Josephson array at offset charge 1/5 on the plaquette square lattice: moment bootstrap

On the infinite plaquette square lattice (disjoint 2×2 plaquettes, joined by link bonds), each site has a phase θ and an integer charge n = −i∂/∂θ. A site has 2 plaquette bonds and 2 link bonds. With ν = n − 1/5 and θ_ij = θ_i − θ_j,
H = ½ Σ ν_i² − (1/8) Σ_plaquette cos θ_ij − 0.0125 Σ_link cos θ_ij.
Bound the ground-state energy per site, e.

Bounds and proved ranges are rounded outwards (lower ends down, upper ends up). Gaps come from the rounded bounds.

A first lower bound is an uncertainty relation. Let C + iS = (1/8) Σ_plaquette exp i(θ − θ_j) + 0.0125 Σ_link exp i(θ − θ_j) around a site, so that C² + S² ≤ 0.075625. For A = ν − i(0.8)S, A†A ≥ 0 reads ν² ≥ 0.8C − 0.64S². A site's energy is at least ½ν² − ½C ≥ 0.32C² − 0.1C − 0.0242, so e ≥ −0.033. Using instead ν² ≥ 0.04 and C ≤ 0.275 gives −0.1175.

Trial states give the upper bounds 0.02 from mean-field theory, which has n = 0; 0.01206 from a product of clusters of 4 sites.

The bootstrap works with the moments of a large periodic lattice's ground state, which stays a ground state when averaged over the space group, complex conjugation and the global phase. Let 1 be a neighbour of site 0 across a plaquette bond and 2 be a neighbour across a link bond, with a prime for another such neighbour, and average over the choices. Products are Weyl-ordered. Then
e = ½⟨ν²⟩ − (1/8)⟨cos(θ₀ − θ₁)⟩ − 0.0125⟨cos(θ₀ − θ₂)⟩.
Minimizing this under constraints that the ground state obeys gives a lower bound. For any operators O, the matrix ⟨O†O′⟩ is positive (positivity), and ⟨[H, O]⟩ = 0 (stationarity). As no O can lower the energy, the matrix G(O, O′) = ½⟨O†[H, O′] + O′†[H, O]⟩ is positive too (stability). For example,
⟨[H, ν₀ exp i(θ₀ − θ₁)]⟩ = −1/16 − (1/16)⟨cos(θ₁ − θ₁′)⟩ − 0.0125⟨cos(θ₁ − θ₂)⟩ − ⟨ν₀ν₁ cos(θ₀ − θ₁)⟩ + ⟨ν₀² cos(θ₀ − θ₁)⟩ + (1/16)⟨cos(2θ₀ − 2θ₁)⟩ + (1/16)⟨cos(2θ₀ − θ₁ − θ₁′)⟩ + 0.0125⟨cos(2θ₀ − θ₁ − θ₂)⟩ = 0
⟨[H, ν₀ exp i(θ₀ − θ₂)]⟩ = −0.00625 − (1/8)⟨cos(θ₁ − θ₂)⟩ − 0.00625⟨cos(θ₂ − θ₂′)⟩ − ⟨ν₀ν₂ cos(θ₀ − θ₂)⟩ + ⟨ν₀² cos(θ₀ − θ₂)⟩ + 0.00625⟨cos(2θ₀ − 2θ₂)⟩ + (1/8)⟨cos(2θ₀ − θ₁ − θ₂)⟩ + 0.00625⟨cos(2θ₀ − θ₂ − θ₂′)⟩ = 0
G(exp(iθ), exp(iθ)) = 1/2 + ⟨ν⟩
G(exp(−iθ), exp(−iθ)) = 1/2 − ⟨ν⟩
G(exp i(θ₀ − θ₁), exp i(θ₀ − θ₁)) = 1

The first rung is positivity for the operators 1, ν₀, and ν_j and exp ±iθ_0j for the 4 neighbours j of site 0. Later rungs add stationarity and stability, which grow with the moments in use, and these groups of operators (not counting any that the first rung has):
phases (25 operators): exp iθ within three steps
far (32 operators): ν and exp iθ_ij on bonds with an end within one step
two-step (28 operators): exp iθ_ik for two-step paths ijk that contain site 0
doubles (44 operators): exp 2iθ_ij on bonds at site 0, and exp ±i(θ_ji + θ_jk) for paths ijk that contain site 0
kicks (52 operators): exp iθ_i times 1, ν_i, ν_j or exp iθ_ij, and adjoints, on the same bonds
currents (16 operators): ν_i exp ±iθ_ij there
integers: ⟨O†N(N − 1)O′⟩ is positive for phase factors O, as N = n₀ or n₀ + n_j is a whole number
Each dual certificate is checked in interval arithmetic. Its residual is controlled by a priori bounds from ⟨ν²⟩ ≤ 0.32, which holds because e is at most the energy of n = 0.

Each row keeps the earlier constraints. Where there was a choice, the first column shows the gap that each candidate would leave, and the best was taken. Gaps to 0.01206 are relative to the best trial state's gain over the state n = 0, which is 0.02 − 0.01206 = 0.00794.
gap if added | added | moments | largest matrix | e ≥ | gap | seconds (other candidates excluded)
– | first rung | 28 | 14 | −0.02302 | 442% | 0.02
phases 442%, far 416%, two-step 364%, doubles 324%, kicks 280%, currents 282%, integers 201%, stationarity 442%, stability 442% | integers | 154 | 14 | −0.00389 | 201% | 0.05
phases 176%, far 182%, two-step 96%, doubles 118%, kicks 33%, currents 32%, stationarity 173%, stability 198% | currents | 168 | 30 | 0.00949 | 32% | 0.07
phases 32%, far 27%, two-step 17%, doubles 19%, kicks 30%, stationarity 30%, stability 32% | two-step | 624 | 58 | 0.01069 | 17% | 0.4
phases 17%, far 16%, doubles 8.3%, kicks 17%, stationarity 14%, stability 17% | doubles | 1069 | 102 | 0.01140 | 8.3% | 1
phases 8.3%, far 7.6%, kicks 8.3%, stationarity 6.7%, stability 8.3% | stationarity | 1069 | 102 | 0.01153 | 6.7% | 2
phases 6.7%, far 6.0%, kicks 6.7%, stability 6.7% | far | 1506 | 134 | 0.01158 | 6.0% | 3
phases 6.0%, kicks 6.0%, stability 6.0% | phases | 1522 | 134 | 0.01158 | 6.0% | 3
kicks 6.0%, stability 6.0% | kicks | 1573 | 134 | 0.01158 | 6.0% | 4
– | stability | 1822 | 134 | 0.01158 | 6.0% | 5
The last rung has 132 stationarity equations. Its gap is 256% without integers, 20% without currents, 11% without doubles, 11% without two-step, 7.6% without stationarity, 6.7% without far and still 6.0% without any one of kicks, phases or stability.

Some optimal moments of the first and last rungs follow. They are uncertified, and quantities at an optimum use their unrounded values. Extremizing a moment on the last rung, with the energy held below the best trial state's, proves a range for it. A dash marks a first-rung moment that isn't in e, or a range that wasn't calculated.
moment | first rung | last rung | proved range
⟨ν⟩ | – | −0.1987 | −0.2016 to −0.1916
⟨ν²⟩ | 0.038 | 0.060 | 0.054 to 0.066
⟨cos(θ₀ − θ₁)⟩ | 0.314 | 0.143 | 0.121 to 0.164
⟨cos(θ₀ − θ₂)⟩ | 0.227 | 0.026 | –
⟨ν₀ν₁⟩ | – | 0.030 | –
⟨cos(2θ₀ − 2θ₁)⟩ | – | 0.001 | –
The bounds leave open whether the mean charge ⟨n⟩ = ⟨ν⟩ + 1/5 is exactly 0. In all, 0.01158 ≤ e ≤ 0.01206. Fitted to the last rung's moments, the operator A ≈ ν₀ + 0.2 − 0.13i Σ_plaquette sin θ_0j − 0.018i Σ_link sin θ_0j + 0.0091i Σ_plaquette sin 2θ_0j − 0.0006i Σ_link sin 2θ_0j has ⟨A†A⟩ = 0.00056 before rounding, against 0.060 for its first term alone, so its square is a nearly tight constraint.

With integers, currents, two-step, doubles and stationarity added, at other Josephson couplings:
factor | e ≥ | trial state's e | ⟨ν⟩
1/4 | 0.0195048 | 0.0195076 | −0.20002 to −0.19998
1/2 | 0.017994 | 0.018039 | −0.20018 to −0.19962
2 | −0.0222 | −0.0129 | −0.23 to 0.01
4 | −0.156 | −0.130 | −0.24 to 0.19